Free energy of a three-state model with exclusions on the square lattice

Each site of the infinite square lattice is in one of the states a, b, c. Nearest neighbours may not form the pairs ac or bb, in either order. The states have activities (1, 1, 3). Bound κ = lim Z^(1/N), where Z sums these weights on a rectangle of N sites with free boundaries. The free energy per site is −kT ln κ.

Bounds are rounded outwards (lower ones down, upper ones up), and the gaps between them come from the printed numbers.

Let λₙ and μₙ be the growth factors of Z per row on an open strip and on a cylinder, with rows of n sites. Building Z column by column instead uses a matrix S that is symmetric, because the weights are mirror symmetric. Rayleigh's principle for S, with half of a strip as trial vector, gives κ^(n−m) ≥ λₙ/λₘ for odd m < n, and tr Sⁿ gives κⁿ ≤ μₙ for even n (Calkin–Wilf).

Each growth factor is the top eigenvalue of a transfer matrix T. Rows equivalent under spatial symmetry form one class. Entry (i, j) sums the weights of all rows of class j that can follow one of class i. Rows that are forbidden, or that nothing can follow, are left out.

Strip of 1, on a, b, c: T = [1 1 0; 1 0 3; 0 1 3] has the characteristic factor x³ − 4x² − x + 6, so λ₁ ≈ 3.8558.
Strip of 2, on aa, ab, bc, cc: T = [1 2 0 0; 1 1 3 0; 0 1 3 9; 0 0 6 9] has the characteristic factor x³ − 14x² − 7x + 96, so λ₂ ≈ 14.011. Closing it changes nothing, so μ₂ = λ₂.
Strip of 3, on aaa, aab, aba, abc, bab, bcb, bcc, cbc, ccc: T = [1 2 1 0 1 0 0 0 0; 1 1 1 3 0 0 0 0 0; 1 2 0 0 1 3 0 0 0; 0 1 0 0 1 3 9 0 0; 1 0 1 6 0 0 0 9 0; 0 0 1 6 0 0 0 9 27; 0 0 0 3 0 0 9 9 27; 0 0 0 0 1 3 18 0 27; 0 0 0 0 0 3 18 9 27], so λ₃ ≈ 51.651.
Cylinder of 3, on aaa, aab, bcc, ccc: T = [1 3 0 0; 1 2 0 0; 0 0 18 27; 0 0 27 27] has the characteristic factor x² − 45x − 243, so μ₃ = (45 + 9√37)/2 ≈ 49.872.
Strip of 4, on aaaa, aaab, aaba, aabc, abab, abcb, abcc, baab, babc, bcbc, bccb, bccc, cbcc, cccc: T = [1 2 2 0 2 0 0 1 0 0 0 0 0 0; 1 1 2 3 1 0 0 0 3 0 0 0 0 0; 1 2 1 0 1 3 0 1 0 0 0 0 0 0; 0 1 0 0 1 3 9 1 0 0 0 0 0 0; 1 1 1 3 1 3 0 0 3 9 0 0 0 0; 0 0 1 3 1 3 0 0 3 9 0 27 0 0; 0 0 0 3 0 0 0 0 3 9 9 27 0 0; 1 0 2 6 0 0 0 0 0 0 0 0 0 0; 0 1 0 0 1 3 9 0 3 9 0 0 27 0; 0 0 0 0 1 3 9 0 3 9 0 27 27 81; 0 0 0 0 0 0 18 0 0 0 0 0 54 81; 0 0 0 0 0 3 9 0 0 9 0 27 54 81; 0 0 0 0 0 0 0 0 3 9 9 54 27 81; 0 0 0 0 0 0 0 0 0 18 9 54 54 81], so λ₄ ≈ 190.49.
Cylinder of 4, on aaaa, aaab, abab, abcb, bcbc, bccc, cccc: T = [1 4 2 0 0 0 0; 1 3 1 3 0 0 0; 1 2 1 6 9 0 0; 0 1 1 6 9 27 0; 0 0 1 6 9 54 81; 0 0 0 3 9 81 81; 0 0 0 0 18 108 81], so μ₄ ≈ 185.23.

Each eigenvalue lies between a Rayleigh quotient and the largest ratio (Tv)ᵢ/vᵢ of a positive vector (Collatz–Wielandt), and what follows uses those enclosures unrounded, or the exact values. The table takes the best m, and gives the least gap so far in ln κ over the estimated entropy, Δ ≈ 0.364 per site.
n | m | κ ≥ | κ ≤ | gap/Δ | time
2 | 1 | 3.6336 | 3.7431 | 8.2% | <0.01 s
3 | 1 | 3.6600 | – | 6.2% | <0.01 s
4 | 3 | 3.6879 | 3.6892 | 0.097% | <0.01 s
5 | 3 | 3.6880 | – | 0.089% | <0.01 s
6 | 5 | 3.688079 | 3.688113 | 0.0025% | <0.01 s
7 | 5 | 3.688079 | – | 0.0025% | <0.01 s
8 | 7 | 3.6880796 | 3.6880809 | 9.7×10⁻⁵% | 0.05 s
9 | 7 | 3.6880796 | – | 9.7×10⁻⁵% | 0.04 s
10 | 9 | 3.688079671 | 3.688079722 | 3.8×10⁻⁶% | 0.7 s
11 | 9 | 3.688079671 | – | 3.8×10⁻⁶% | 0.7 s
12 | 11 | 3.6880796718 | 3.6880796741 | 1.7×10⁻⁷% | 9 s

Parity matters here: λ₇/λ₆ = 3.688079707 exceeds κ and μ₃^(1/3) = 3.6809 is below κ.

Altogether 1.30510590844 ≤ ln κ ≤ 1.30510590907. With all weights raised to the powers 1 ∓ 0.0001, μ₁₂ gives κ ≤ 3.6877326456 and κ ≤ 3.6884267385. As ln κ is convex in that power, chords to κ ≥ 3.6880796718 bound its slope, the mean log weight per site: 0.940984 ≤ ⟨ln w⟩ ≤ 0.941006. So the entropy has 0.364099 ≤ ln κ − ⟨ln w⟩ ≤ 0.364122.